Hydrogen in a spherical cavity with a harmonic potential: Temple and Lehmann bounds

In atomic units, H = −½∇² − 1/r + 0.005r² acts in the 3D continuum region r < 6, with ψ = 0 at r = 6. Enclose E, the second level with ℓ = 0. Levels are counted within that sector.

Bounds, including intermediate ones, are rounded outwards (lower ones down, upper ones up). Gaps and percentages come from the printed numbers.

If E < ρ ≤ E₃, the third level, then (H − E)(H − ρ) ≥ 0. That gives Temple's E ≥ ⟨H⟩ − variance/(ρ − ⟨H⟩) whenever ⟨H⟩ < ρ. The term 0.005r² is at least 0. Removing the wall at r = 6 lowers every level, to the Coulomb level n = 3, so E₃ ≥ −1²/(2·3²) ≥ −0.05556. A share 0.64 of the kinetic energy holds −1/r above its level n = 1, −0.5/0.64. The other 0.36 sees the empty cavity, whose third level exceeds 1.233, so E₃ ≥ 0.36·1.233 − 0.5/0.64 ≥ −0.3374. The tangent 1/r ≤ (1/8)/r² + 2 turns the empty cavity's Bessel order 1/2 into 0. That function's third positive zero exceeds 8.653, so E₃ ≥ 8.653²/72 − 2 ≥ −0.9601. For a higher floor, a polynomial with two nodes whose local energy Hψ/ψ is proved to exceed 0.697 shows that E₃ does too. Rounding down, take ρ = 0.69.

Put r = 6x and write the radial function as f(x). On 0 < x < 1,
  Hf = [−25x f″ − 50f′ − (300 − 324x³)f]/(1800x).
The measure is x² dx, and f needs f(1) = 0. The first three basis functions are
  f₁ = 1 − x,  Hf₁ = −(5/36)/x + 1/6 + (9/50)x² − (9/50)x³
  f₂ = x − x²,  Hf₂ = −(1/36)/x − 1/12 + (1/6)x + (9/50)x³ − (9/50)x⁴
  f₃ = x² − x³,  Hf₃ = −1/12 + (1/6)x² + (9/50)x⁴ − (9/50)x⁵
i, j | ⟨fᵢ, fⱼ⟩ | ⟨fᵢ, Hfⱼ⟩ | ⟨Hfᵢ, Hfⱼ⟩
1, 1 | 1/30 | −713/94500 | 28519/5670000
1, 2 | 1/60 | −41/18900 | 105703/56700000
2, 2 | 1/105 | −1/4725 | 105529/103950000
1, 3 | 1/105 | −17/25200 | 100579/103950000
2, 3 | 1/168 | 19/63000 | 115429/138600000
3, 3 | 1/252 | 779/1386000 | 484447/540540000

The 2×2 secular equation 7875ε² + 1310ε − 617 = 0 has roots −0.37518 and 0.20884 (rounded up), so E ≤ 0.20884. Lehmann's vector, which maximizes the Temple bound, is near
  f = f₁ − 3f₂ = 1 − 4x + 3x²,
  Hf = −(1/18)/x + 5/12 − ½x + (9/50)x² − (18/25)x³ + (27/50)x⁴,
with ⟨H⟩ = 337/1800 ≈ 0.187 and variance 0.1215. Subtracting 0.1215/0.503 ≈ 0.242 gives E ≥ −0.055.
The 3×3 secular equation 9281250ε³ − 5229375ε² − 3573375ε + 339122 = 0 has roots −0.45616, 0.085775 and 0.93383 (rounded up), so E ≤ 0.085775. Lehmann's vector is near
  f = 2f₁ − 8f₂ + 5f₃ = 2 − 10x + 13x² − 5x³,
  Hf = −(1/18)/x + 7/12 − (4/3)x + (179/150)x² − (9/5)x³ + (117/50)x⁴ − (9/10)x⁵,
with ⟨H⟩ = 8837/95700 ≈ 0.0923 and variance 0.01610. Subtracting 0.01610/0.5977 ≈ 0.0269 gives E ≥ 0.0654.

More polynomials close the gap, which is given relative to Δ = E₃ − E ≈ 0.622:
functions | Ritz upper | Temple with Ritz's vector | Lehmann lower | gap/Δ | seconds
2 | 0.21 | −0.13 | −0.05 | 0.42 | 0.003
3 | 0.086 | 0.032 | 0.066 | 0.032 | 0.003
4 | 0.07497 | 0.07425 | 0.07465 | 5.1e-4 | 0.004
5 | 0.074920 | 0.074794 | 0.074907 | 2.1e-5 | 0.005
7 | 0.07491292 | 0.07491183 | 0.07491254 | 6.1e-7 | 0.009
9 | 0.074912892856 | 0.074912892704 | 0.074912892804 | 8.4e-11 | 0.01

The lower bound that each floor gives, with three functions:
floor | ρ | Lehmann
free atom | −0.05556 | no bound
shared kinetic energy | −0.3374 | no bound
inverse-square tangent | −0.9601 | no bound
local energy | 0.697 | 0.0671
At ρ = 0.69, raising the lower bound from 0.066 to 0.074912892804 closes 45% of the 3-function gap.

Local-energy bounds on the same level with ∂ψ/∂r = −σψ at r = 6:
σ | lower | upper
0 | −0.07075 | −0.07074
0.2 | −0.03545 | −0.03544
2 | 0.04479 | 0.04480
∞ (ψ = 0) | 0.07491 | 0.07492
The level crosses zero between σ = 0.2 and 2.